Temple's bound for H₈⁷⁺ as a piece of the simple cubic lattice

Nuclei 1–8, each of charge 1, are fixed at (0,1,1), (1,0,1), (1,1,1), (1,2,1), (2,1,0), (2,1,1), (2,1,2) and (3,1,1), in units of 2. An electron in ℝ³, at distances r₁, …, r₈ from them, has H = −½Δ − 1/r₁ − … − 1/r₈ in atomic units. We enclose its ground energy E from a trial function's mean ⟨H⟩ and variance σ².

Bounds are rounded outwards (lower ones down, upper ones up), and gaps come from the printed numbers. Each basis's ⟨H⟩ and Eckart's numerator are rounded up, and ρ and Eckart's denominator down.

The point group D₂d makes the sites within {1,8}, {2,4,5,7} and {3,6} equivalent. The distances, which the sums use unrounded, are
site | to 1 | to 2 | to 3 | to 4 | to 5 | to 6 | to 7 | to 8 | others' charge/distance, summed | ⟨H⟩ in its 1s orbital
1 | 0 | 2.83 | 2 | 2.83 | 4.47 | 4 | 4.47 | 6 | 2.07 | −2.53
2 | 2.83 | 0 | 2 | 4 | 3.46 | 2.83 | 3.46 | 4.47 | 2.26 | −2.72
3 | 2 | 2 | 0 | 2 | 2.83 | 2 | 2.83 | 4 | 2.96 | −3.34

The ground state has no node, so the group leaves it unchanged, and all trial functions below are invariant too. If ρ is at most the next level of that symmetry, then ⟨(H−E)(H−ρ)⟩ ≥ 0, so E ≥ ⟨H⟩ − σ²/(ρ − ⟨H⟩) once ⟨H⟩ < ρ. Birman–Schwinger with N Sturmian shells on each of the 8 sites and a bounded tail certifies these floors under the first three such levels:
N | lowest | second | third | time
2 | −5.62 | −5.56 | −5.54 | 20 ms
4 | −3.73 | −3.07 | −2.97 | 20 ms
6 | −3.59 | −2.64 | −2.50 | 50 ms
8 | −3.58 | −2.57 | −2.43 | 0.1 s
12 | −3.57 | −2.54 | −2.41 | 1.1 s
15 | −3.562 | −2.537 | −2.400 | 6.7 s
So take ρ = −2.54.

As a first trial function u, add up
e^(−4rᵢ²) for i = 1,8;
e^(−0.6rᵢ²) + 2e^(−4rᵢ²) for i = 2,4,5,7;
e^(−0.12rᵢ²) + 10e^(−0.6rᵢ²) + 6e^(−4rᵢ²) for i = 3,6.
With T = −½Δ and V = T − H, normalized u has ⟨T⟩ = 0.583, ⟨V⟩ = 4.108, ‖Tu‖² = 1.259, 2⟨Tu,Vu⟩ = 6.673 and ⟨V²⟩ = 18.219. So ⟨H⟩ is in [−3.525, −3.524] and σ² = ‖Hu‖² − ⟨H⟩² ≈ 1.259 − 6.673 + 18.219 − 12.424, from unrounded integrals, is at most 0.381, which gives E ≥ −3.525 − 0.381/0.984 ≥ −3.92.

Now give each site Gaussians with exponents 0.03×2.5ʲ, j = 0–31 for s, 1–10 for p, 1–6 for d and 2–4 for f, and keep their combinations of that symmetry; the interval integrals take 30 s. Temple uses the Ritz vector, and Lehmann's bound is Temple's maximized over the basis, which grows in j or in angular momentum, whichever gives the smaller σ². The split is the percentage of σ² within 0.1 of a site, from 0.1 to 1, and beyond 1 (uncertified).
basis | size | ⟨H⟩ | σ² ≤ | split | Temple | Lehmann | its gap/(−E)
s, j≤3 | 12 | −3.495 | 0.500 | 35/54/11 | −4.02 | −3.95 | 13%
s, j≤6 | 21 | −3.546 | 0.297 | 76/18/6 | −3.85 | −3.79 | 6.9%
s, j≤10 | 33 | −3.5476 | 0.0859 | 59/20/21 | −3.633 | −3.620 | 2.0%
s, j≤15 | 48 | −3.5476 | 0.0405 | 15/42/43 | −3.588 | −3.579 | 0.88%
sp, j≤15 | 88 | −3.55988 | 0.00914 | 59/24/17 | −3.5689 | −3.5680 | 0.23%
sp, j≤20 | 103 | −3.55988 | 0.00439 | 15/51/34 | −3.5642 | −3.5636 | 0.10%
spd, j≤20 | 145 | −3.560450 | 0.000611 | 87/9/4 | −3.56105 | −3.56103 | 0.016%
spd, j≤25 | 160 | −3.560450 | 0.000148 | 46/36/18 | −3.56060 | −3.56057 | 0.0034%
spdf, j≤25 | 184 | −3.5604539 | 8.96×10⁻⁵ | 67/21/12 | −3.560542 | −3.560529 | 0.0021%
spdf, j≤31 | 202 | −3.5604539 | 3.93×10⁻⁵ | 25/47/28 | −3.560493 | −3.560481 | 0.00076%
In the last row Temple's bound is 3.93×10⁻⁵/1.02 ≈ 3.9×10⁻⁵ under ⟨H⟩, and beats the Sturmian floor −3.562.

Raising the top exponent from 2.7×10⁶ to 2.7×10⁸ divides σ² by 4.1 and lifts Temple's bound by 0.00045, while the unrounded ⟨H⟩ moves by less than 10⁻⁹. A missing cusp costs variance in proportion to (charge × ψ)² at the site. The best ψ has |ψ| = 0.062 at {1,8}, |ψ| = 0.11 at {2,4,5,7} and |ψ| = 0.46 at {3,6}, which, counting every site, predicts shares of 2%, 10% and 88%; within 0.1 of the sites, the row spd, j≤20 has 2%, 11% and 87%.

Leaving out some of the 202 functions moves the two unrounded bounds as follows:
left out | ⟨H⟩ rises by | Lehmann falls by
j>10 | 6.5×10⁻⁶ | 0.045
exponents up to 0.075 | 8.7×10⁻⁸ | 9.8×10⁻⁷
p | 0.00087 | 0.0053
d | 0.00046 | 0.0022
f | 3.3×10⁻⁶ | 3.7×10⁻⁵
those on {1,8} | 0.00067 | 0.00046
those on {2,4,5,7} | 0.0067 | 0.016
those on {3,6} | 0.046 | 0.15

The second level's floor from N = 2, −5.56, is under E itself and can't serve as ρ. With ρ = −3.07 from N = 4, Temple's last gap would be 8.0×10⁻⁵ in place of 3.9×10⁻⁵. Ignoring symmetry, ρ couldn't exceed the first excited level, about −3.118 (uncertified), which would widen the gap at least 2.3-fold. Lehmann's method with two levels under ρ = −2.4 gives E ≥ −3.560478. Its floor for the second level of this symmetry, with the second Ritz value, puts that level in [−2.53294, −2.53273], which is [1.02751, 1.02775] above E. By Eckart's inequality, at most (⟨H⟩ − E)/(ρ − E) ≤ 2.5×10⁻⁵/1.02 ≤ 2.5×10⁻⁵ of the last Ritz vector's squared norm lies outside the true state. Altogether −3.560478 ≤ E ≤ −3.5604539.